Is there a gap in a four-state chain with the moves 01 ↔ 10 and 23 ↔ 32?

Each site of an infinite chain has the states |0⟩, |1⟩, |2⟩, |3⟩, and H = Σhᵢ, where hᵢ acts on 2 consecutive sites as P₁ + P₂ + 2P₃, with orthogonal projectors on
P₁: |01⟩ + 3|10⟩
P₂: |23⟩ + 3|32⟩
P₃: |30⟩
Bound Δ, the infimum of the positive spectrum over all finite defects and domain walls between zero-energy states.

All bounds are rounded outwards (lower ones down, upper ones up). The percentage after “at least” comes from the printed bounds, and is rounded down.

The moves conserve the counts N(1), N(2) and N(3). Up to period 3, the repeating patterns on which no term acts are 0, 1, 2, 3, 02, 12, 13, 002, 022, 112, 113, 122 and 133.

Upper bounds. H maps a finite defect in such patterns only to other shapes and positions of it, and any positive level among these is at least Δ (z is the Bloch phase per step, tried at ±1). A search of hundreds of defects for low levels gave these examples:
- …333 000… cannot move. On it H = 2.
- …000 23 000… and …000 32 000… form a closed class, which stays in place. On it 10H = [[21,3], [3,9]]. Here the lowest level is (15 − 3√5)/10 ≤ 0.8292.
- …000 1 000… only hops, in steps of 1. On it 10H = 10 + 3z + 3z⁻¹. At z = −1 this is 2/5.

On 3 sites, h₁+h₂ splits the strings on which it acts into connected classes:
001 010 100 (and 3 more with this spectrum): [[1,3,0], [3,10,3], [0,3,9]]/10, eigenvalues 0, 7/10, 13/10
012 102 (and 5 more with this spectrum): [[1,3], [3,9]]/10, eigenvalues 0, 1
030 (and 5 more with this spectrum): 2
230 320 (and 1 more with this spectrum): [[21,3], [3,9]]/10, characteristic polynomial 5x² − 15x + 9, eigenvalues (15 − 3√5)/10, (15 + 3√5)/10

Lower bounds. Let εₘ be the least nonzero level of m consecutive terms with open ends. Terms more than 1 apart commute, so their products are ≥ 0, and ‖h‖ ≤ 2. Squaring the block and adding its translates, as Knabe did, then gives Δ ≥ (mεₘ − 2)/(m − 1). Gosset and Mozgunov's weights j(m + 1 − j) on the terms give (35/32)(ε₅ − 2/7) at m = 5. A semidefinite program also finds a γ for which H² − γH splits into positive m-term pieces and positive distant products, so Δ ≥ γ.
m | largest matrix | εₘ ≥ | in the class of | Knabe | Gosset–Mozgunov | unknowns in the program | γ | seconds
2 | 3 | 7/10 | 001 | none | none | 3 | 0.399999 | 0.04
3 | 6 | 0.5757 | 0001 | none | none | – | not run | 0.02
4 | 10 | 0.5145 | 00001 | 0.0193 | 0.136 | – | not run | 0.06
5 | 20 | 0.4803 | 000001 | 0.100 | 0.212 | – | not run | 0.2

A short certificate, checked exactly, is M = {h₁,h₂} + ΣᵢΣ_P aᵢ(P) g(P) Pᵢ ≥ 0, where h = Σg(P) P:
projector | g | a₁, a₂ | g − Σa
P₁, P₂ | 1 | 3/10, 3/10 | 2/5
P₃ | 2 | 2/3, 14/15 | 2/5
The anticommutators have total weight 1 at distance 1, as in H², and farther terms commute and have products ≥ 0. So the translates of M add up to at most H² − (2/5)H, and Δ ≥ 2/5. On each class of connected states on which a term acts, M is
001 010 100 (and 3 more with this spectrum): [[3,12,9], [12,48,36], [9,36,27]]/100, eigenvalues 0 (×2), 39/50
012 102 (and 5 more with this spectrum): [[3,9], [9,27]]/100, eigenvalues 0, 3/10
030 (and 2 more with this spectrum): 28/15
230 320: [[689,207], [207,81]]/300, characteristic polynomial 750x² − 1925x + 108, eigenvalues 0.0574, 2.51
300 (and 2 more with this spectrum): 4/3
301 310: [[529,207], [207,81]]/300, eigenvalues 0, 61/30

The certificate meets the last defect's level, so Δ = 2/5 exactly. The level ε₅ exceeds Δ by at least 20%.